Ground-state phase diagram of the 4-state Potts model on the stuffed honeycomb lattice

The infinite stuffed honeycomb lattice consists of the integer points (x, y), of type A where x − y is divisible by 3 and B elsewhere, with metric R² = x² + xy + y². Each site has one of 4 colours s, and H = Σ J δ(sᵢ, sⱼ), counting each pair once, with couplings labelled by symmetry class.

class | R² | example | pairs per site
1 | 1 | (0,0) to (1,0), A–B | 2
1′ | 1 | (1,0) to (0,1), B–B | 1
2′ | 3 | (0,0) to (1,1), A–A | 1

Bound the ground-state energy per site, E₀, for all real J₁, J₁′ and J₂′.

With spatial averages P = ⟨δ(sᵢ, sⱼ)⟩, the energy per site is E = 2J₁P₁ + J₁′P₁′ + J₂′P₂′. An inequality that holds in every state of a small cluster can be averaged over all the cluster's symmetry images. That makes it a linear constraint on these moments in any configuration, periodic or not. Below, a, b, c, … are the values on a cluster's sites, in order, and brackets give the classes of their pairs.

On the triangle a (0,0), b (1,0), c (1,1) [ab, bc in class 1; ac in 2′], weights 1, −1, 1 give ⟨Σ N²⟩ = 3 − 4P₁ + 2P₂′ ≥ 1, or L₁ = 1 − 2P₁ + P₂′ ≥ 0. Here N is the total weight of the sites of one colour, and 4 integers with a given sum have the least Σ N² when as equal as possible.
On the equilateral triangle a (0,0), b (1,0), c (0,1) [ab, ac in 1; bc in 1′], weights −1, 1, 1 give ⟨Σ N²⟩ = 3 − 4P₁ + 2P₁′ ≥ 1, or L₂ = 1 − 2P₁ + P₁′ ≥ 0.
On the centred triangle a (2,−1), b (0,0), c (1,0), d (1,1) [ac, bc, cd in 1; ab, ad, bd in 2′], weights 1, 1, −1, 1 give ⟨Σ N²⟩ = 4 − 6P₁ + 6P₂′ ≥ 1+1, or L₃ = 1 − 3P₁ + 3P₂′ ≥ 0.
On a (1,−1), b (2,−1), c (0,0), d (1,0), e (2,0), f (−1,1), g (0,1), k (1,1), l (−1,2), m (0,2), with [ab] for δ(a, b), add these lines, whose means follow the arrows:
  −([ab] + [ac] + [be] + [cf] + [ek] + [fl] + [km] + [lm]) − 2([bd] + [cd] + [cg] + [dk] + [gk] + [gl]) → −20P₁
  2([ad] + [de] + [dg] + [fg] + [gm]) → 10P₁′
  2[ck] + [bc] + [bk] + [cl] + [kl] → 6P₂′
Over 4¹⁰ states the least sum is −8, so L₄ = 4 − 10P₁ + 5P₁′ + 3P₂′ ≥ 0.
On a (1,−2), b (1,−1), c (2,−1), d (0,0), e (1,0), f (2,0), g (3,0), k (0,1), l (1,1), m (−1,2), add:
  −([ab] + [bc] + [bd] + [ce] + [cf] + [de] + [dk] + [el] + [fg] + [fl] + [kl] + [km]) → −12P₁
  [be] + [ef] + [ek] → 3P₁′
  [ac] + [ad] + [cd] + [cg] + [cl] + [dl] + [dm] + [gl] + [lm] → 9P₂′
Over 4¹⁰ states the least sum is −4, so L₅ = 4 − 12P₁ + 3P₁′ + 9P₂′ ≥ 0.

These, with the obvious P₁ ≥ 0, P₁′ ≥ 0, 1 − P₁′ ≥ 0, P₂′ ≥ 0 and 1 − P₂′ ≥ 0, enclose a polytope with 12 vertices. As E is linear, its least value at a vertex bounds E₀ from below.

vertex | k with Lₖ = 0 | P₁ | P₁′ | P₂′ | E
I | 1, 2 | 1 | 1 | 1 | 2J₁ + J₁′ + J₂′
II | 2 | 1/2 | 0 | 1 | J₁ + J₂′
III | – | 0 | 1 | 1 | J₁′ + J₂′
IV | – | 0 | 0 | 1 | J₂′
V | 1, 2, 3, 4, 5 | 2/3 | 1/3 | 1/3 | (4J₁ + J₁′ + J₂′)/3
VI | 2, 4 | 1/2 | 0 | 1/3 | (3J₁ + J₂′)/3
VII | 1, 3 | 2/3 | 1 | 1/3 | (4J₁ + 3J₁′ + J₂′)/3
VIII | 3 | 1/3 | 1 | 0 | (2J₁ + 3J₁′)/3
IX | 3, 5 | 1/3 | 0 | 0 | 2J₁/3
X | – | 0 | 1 | 0 | J₁′
XI | – | 0 | 0 | 0 | 0
XII | 4, 5 | 4/9 | 0 | 4/27 | (24J₁ + 4J₂′)/27

Periodic structures realize these:
I: colour 1 everywhere.
II: colour 1 where x − y ≡ 1 mod 3; otherwise colour 2 (3-site cell).
III: colour 1 on type A and colour 2 on type B.
IV: colour 1 where x − y ≡ 1 mod 3; colour 2 for 2; otherwise colour 3 (3-site cell).
V: colour 1 where x − y ≡ 0, 1, 5 mod 6; otherwise colour 2 (6-site cell).
VI: colour 1 where x − y ≡ 0, 2, 5 mod 6; otherwise colour 2 (6-site cell).
VII: colour 1 at (0,0); otherwise colour 2, with periods (3,0), (0,3) (9-site √3×√3 cell).
VIII: colour 1 at (0,0); colour 2 at (1,1); otherwise colour 3, with periods (3,0), (0,3) (9-site √3×√3 cell).
IX: colour 1 at (0,0), (1,0); colour 2 at (1,1), (2,1), (0,2); otherwise colour 3, with periods (3,0), (0,3) (9-site √3×√3 cell).
X: colour 1 at (0,0); colour 2 at (1,1); colour 3 at (2,2); otherwise colour 4, with periods (3,0), (0,3) (9-site √3×√3 cell).
XI: colour 1 at (0,0), (2,0), (0,2); colour 2 at (1,1), (3,1), (1,3); colour 3 at (0,1), (2,1), (0,3); otherwise colour 4, with periods (2,2), (−2,4) (12-site 2×2 cell).

No structure was found for XII, so the bounds do not meet everywhere. At J₁ = −1, J₁′ = 1, J₂′ = 1, for example, XII and IX give −20/27 ≤ E₀ ≤ −2/3, a gap of 2.8% of the range of the realized vertices' energies, −2/3 to 2. A realized vertex is a ground state wherever no adjacent vertex (in brackets) is lower, for example:
V: J₁ + J₁′ + J₂′ ≥ 0 (I), J₁ + J₁′ ≤ 0 (VI), J₁′ ≥ 0 (VII), 2J₁ + J₁′ + J₂′ ≤ 0 (IX), 12J₁ + 9J₁′ + 5J₂′ ≤ 0 (XII).
VI: J₂′ ≥ 0 (II), J₁ + J₁′ ≥ 0 (V), 3J₁ + 5J₂′ ≤ 0 (XII).
VII: J₁ + J₂′ ≥ 0 (I), J₁′ ≤ 0 (V), 2J₁ + J₂′ ≤ 0 (VIII).
VIII: 2J₁ + J₂′ ≥ 0 (VII), J₁′ ≤ 0 (IX), J₁ ≤ 0 (X).
IX: 2J₁ + J₁′ + J₂′ ≥ 0 (V), J₁′ ≥ 0 (VIII), J₁ ≤ 0 (XI), 3J₁ + 2J₂′ ≥ 0 (XII).
X: J₂′ ≥ 0 (III), J₁ ≥ 0 (VIII), J₁′ ≤ 0 (XI).
XI: J₂′ ≥ 0 (IV), J₁ ≥ 0 (IX), J₁′ ≥ 0 (X).

The last table starts from the box in which each moment has its own range, and admits the Lₖ by cluster size. It counts the region's vertices and those that a structure realizes. The searches whose results were kept took 0.6 s.

inequalities | vertices | realized | relative volume
none | 8 | 5 | 1.56
up to 3 sites | 8 | 6 | 1.04
up to 4 sites | 11 | 10 | 1.001
up to 10 sites | 12 | 11 | 1.000